Weighted clusters for the spin-1/2 Heisenberg model on the bilayer triangular lattice, J = (1, 0.5)

Spins 1/2 sit on the infinite bilayer triangular lattice. Its 2D cell has two sites (A1, A2), and A1(1,0) is A1 shifted by (1,0) cells. Each cell's seven bonds form two symmetry classes:
class 1, J₁ = 1: A1–A1(1,0), A1–A1(0,1), A1–A1(1,−1), A2–A2(1,0), A2–A2(0,1), A2–A2(1,−1) (in a layer, making separate nets)
class 2, J₂ = 0.5: A1–A2 (rungs, making dimers)
H = Σ J Sᵢ·Sⱼ counts each bond once, with ħ = 1. Bound the ground-state energy per site, e.

Bounds are rounded outwards (lower ones down, upper ones up). Unless stated otherwise, gaps and percentages come from the printed numbers.

Let c₁, c₂ be the means of ⟨S·S⟩ over each class. Then e = 3c₁ + 0.25 c₂. Adding angular momenta shows 6c₁ + c₂ ≥ −9/4 on a seven-arm star (A1, A2, A1(1,0), A1(−1,0), A1(0,1), A1(0,−1), A1(1,−1), A1(−1,1)) and 3c₁ ≥ −3/4 on a triangle (A1, A1(1,0), A1(0,1)). Multiplying by 0.25 and 0.5 and summing gives e ≥ −0.9375.

Any state bounds e from above. These repeat a unit along the given cell vectors, perhaps with commuting or disjoint gates on top, so that interval arithmetic can evaluate them on the infinite lattice.
optimized unit | repeated by | e ≤
six unentangled spins | (1,1) (1,−2) | −0.4375 + 10⁻⁶
six spins with 21 commuting gates exp(−iθSᶻSᶻ), one a bond, in local axes | (1,1) (1,−2) | −0.5492
two 12-site clusters | (3,0) (2,−4) | −0.5260
two 12-site clusters joined by six 4-site gates | (3,0) (2,−4) | −0.5595

For Anderson's cluster bound, spread one cell's total couplings, 6 for c₁ and 0.5 for c₂, over the matching terms in a cluster, to make an operator W. Averaged over its symmetry copies, ⟨W⟩ = 2e in the ground state, so e ≥ λ/2 for its lowest eigenvalue λ. The weights can be tuned, and other terms added with weights that cancel over equivalent places, since neither changes that average. These are six of 44 clusters tried with tuned weights, each the best trade-off of bound and simplicity in its size range, except V, picked as a weaker contrast:
I, a class-1 bond with three of its ten neighbours: A1, A1(1,0), A2, A1(0,1), A1(1,−1)
II, A1 with its seven neighbours: A1, A2, A1(1,0), A1(−1,0), A1(0,1), A1(0,−1), A1(1,−1), A1(−1,1)
III, a class-1 bond with nine of its ten neighbours: A1, A1(1,0), A1(0,1), A1(1,−1), A1(0,−1), A1(−1,1), A1(−1,0), A1(1,1), A1(2,−1), A1(2,0), A2
IV, a class-1 bond with its ten neighbours: A1, A1(1,0), A1(0,1), A1(1,−1), A2, A2(1,0), A1(−1,0), A1(2,0), A1(0,−1), A1(1,1), A1(−1,1), A1(2,−1)
V, A1 with six of its seven neighbours and six further sites: A1, A1(1,0), A1(−1,0), A1(0,1), A1(0,−1), A1(1,−1), A1(−1,1), A2(1,0), A2(−1,0), A2(0,1), A2(0,−1), A2(1,−1), A2(−1,1)
VI, a class-1 bond with its ten neighbours and four further sites: A1, A1(1,0), A1(0,1), A1(1,−1), A2, A2(1,0), A1(−1,0), A1(2,0), A1(0,−1), A1(1,1), A1(−1,1), A1(2,−1), A1(0,2), A1(1,−2), A1(−1,2), A1(2,−2)

The table has certified lower bounds on e, with the number of free weights in brackets. The gap is from a row's best bound to the best trial state's energy, relative to that energy's magnitude, 0.5595.
cluster | sites | bonds by class | equal weights | tuned weights | added pair terms | added four-site terms | gap | seconds
I | 5 | 5+1 | −1.0736 | −0.8145 (2) | −0.8018 (3) | −0.7911 (4) | 41% | <0.1
II | 8 | 12+1 | −0.8882 | −0.6831 (1) | none free | none free | 22% | 0.2
III | 11 | 19+1 | −0.8464 | −0.6781 (10) | −0.6685 (25) | not run | 19% | 0.5
IV | 12 | 20+2 | −0.8740 | −0.6706 (6) | −0.6594 (15) | −0.6524 (179) | 17% | 19
V | 13 | 18+6 | −1.0000 | −0.7150 (2) | −0.7131 (5) | −0.6840 (75) | 22% | 28
VI | 16 | 30+2 | −0.8116 | −0.6638 (9) | −0.6497 (28) | not run | 16% | 18
On VI, tuned weights close 59% of the gap from −0.8116 and added pair terms 5.6%. The 12 sites of IV beat the 13 of V by 0.0316.

Number the sites of VI from 1 to 16. Each row's terms share its weight evenly.
for | terms | equal weight | mean in a ground state of that W | tuned weight
c₁ | 1–2 | 0.2 | −0.252 | 0.68
c₁ | 1–3, 1–4, 2–3, 2–4 | 0.8 | −0.138 | 1.9
c₁ | 1–7, 2–8 | 0.4 | −0.036 | 0.62
c₁ | 1–9, 1–11, 2–10, 2–12 | 0.8 | −0.117 | 1.31
c₁ | 3–10, 3–11, 4–9, 4–12 | 0.8 | −0.300 | 0.67
c₁ | 3–13, 3–15, 4–14, 4–16 | 0.8 | −0.064 | 0.29
c₁ | 5–6 | 0.2 | −0.498 | 0.01
c₁ | 7–9, 7–11, 8–10, 8–12 | 0.8 | −0.416 | 0.38
c₁ | 9–14, 10–13, 11–15, 12–16 | 0.8 | −0.229 | 0.11
c₁ | 13–15, 14–16 | 0.4 | −0.586 | 0.03
c₂ | 1–5, 2–6 | 0.5 | −0.426 | 0.5
Equal weights let c₁ be −0.586 on 13–15 but −0.036 on the equivalent 1–7. Tuning gives these two terms the weights 0.015 and 0.31, and both means become −0.194 in a mixture of the tuned W's lowest states. For total Sᶻ = 0, 1, 2, 3, 4, W's lowest levels are −1.3277, −1.3234, −1.3020, −1.2517, −1.1823, and no other sector goes below the least of them. With these rounded weights, interval Cholesky factorization proves W ≥ −1.3277, so e ≥ −0.6639. The table's −0.6638 comes from a separate certificate, with the weights tuned to seven decimals.

That optimum still tells apart operators that the lattice makes equivalent. Added terms equalize the sets (a), (b) and (c) in turn, each the best of up to four tried, using 13 of the 19 further free weights.
set | added terms | mean just before its turn | weight
(a) | S·S on 1–8, 2–7 | −0.057 | 0.07
(a) | S·S on 1–13, 1–16, 2–14, 2–15 | −0.066 | 0.09
(a) | S·S on 3–9, 3–12, 4–10, 4–11 | −0.081 | 0.17
(a) | S·S on 7–14, 7–15, 8–13, 8–16 | −0.169 | −0.23
(a) | S·S on 9–12, 10–11 | −0.152 | −0.1
(b) | S·S on 3–14, 3–16, 4–13, 4–15 | −0.108 | 0.24
(b) | S·S on 7–10, 7–12, 8–9, 8–11 | −0.148 | −0.1
(b) | S·S on 7–13, 7–16, 8–14, 8–15 | −0.205 | −0.08
(b) | S·S on 9–10, 11–12 | −0.183 | −0.07
(b) | S·S on 9–15, 10–16, 11–14, 12–13 | −0.174 | 0.01
(c) | S·S on 1–10, 1–12, 2–9, 2–11 | 0.187 | −0.12
(c) | S·S on 1–14, 1–15, 2–13, 2–16 | 0.186 | −0.09
(c) | S·S on 3–4 | 0.195 | 0.19
(c) | S·S on 3–7, 3–8, 4–7, 4–8 | 0.185 | −0.14
(c) | S·S on 9–11, 10–12 | 0.209 | 0.15
(c) | S·S on 9–16, 10–15, 11–13, 12–14 | 0.189 | 0.01
The eleven earlier weights are now 0.69, 2, 0.62, 1.35, 0.59, 0.41, −0.01, 0.21, 0.07, 0.07, 0.5. With this rounding, W ≥ −1.3026, so e ≥ −0.6513, a gain of 0.0126. With unrounded weights, the three steps bring 63%, 23% and 14% of the gain. The table's −0.6497 comes from a separate certificate, with all 28 free weights tuned to seven decimals.

The best lower bound is the table's entry for VI with added pair terms, whose certificate isn't printed. So −0.6497 ≤ e ≤ −0.5595, which is 0.1220 to 0.2122 below the unentangled state's −0.4375. Diagonalizing 18 sites with periods (3,0) (0,3) gives an uncertified −0.6359.
uncertified mean | optimum of cluster VI | best trial state | difference × coefficient in e
c₁ | −0.1900 | −0.1726 | 0.0522
c₂ | −0.3190 | −0.1672 | 0.0380
The last column adds up to 0.0902, which is cluster VI's gap.

Retuning cluster IV, without added terms, at other values of J₂ gives these bounds, beside its uncertified means:
J₂ | e ≥ | c₁ | c₂
−0.1 | −0.6313 | −0.21 | 0.21
0.1 | −0.6269 | −0.21 | −0.14
0.3 | −0.6450 | −0.20 | −0.22
0.7 | −0.7030 | −0.19 | −0.35
0.9 | −0.7413 | −0.19 | −0.41
1.3 | −0.8320 | −0.17 | −0.49
Used as a trial state at another J₂, the original ground state has energy e + (0.5 c₂)(J₂ − 0.5), which can't be below that row's bound. Since e ≤ −0.5595, J₂ = 1.3 gives c₂ ≥ (−0.8320 + 0.5595)/0.4 ≥ −0.682 and J₂ = −0.1 gives c₂ ≤ (−0.6313 + 0.5595)/(−0.3) ≤ 0.240.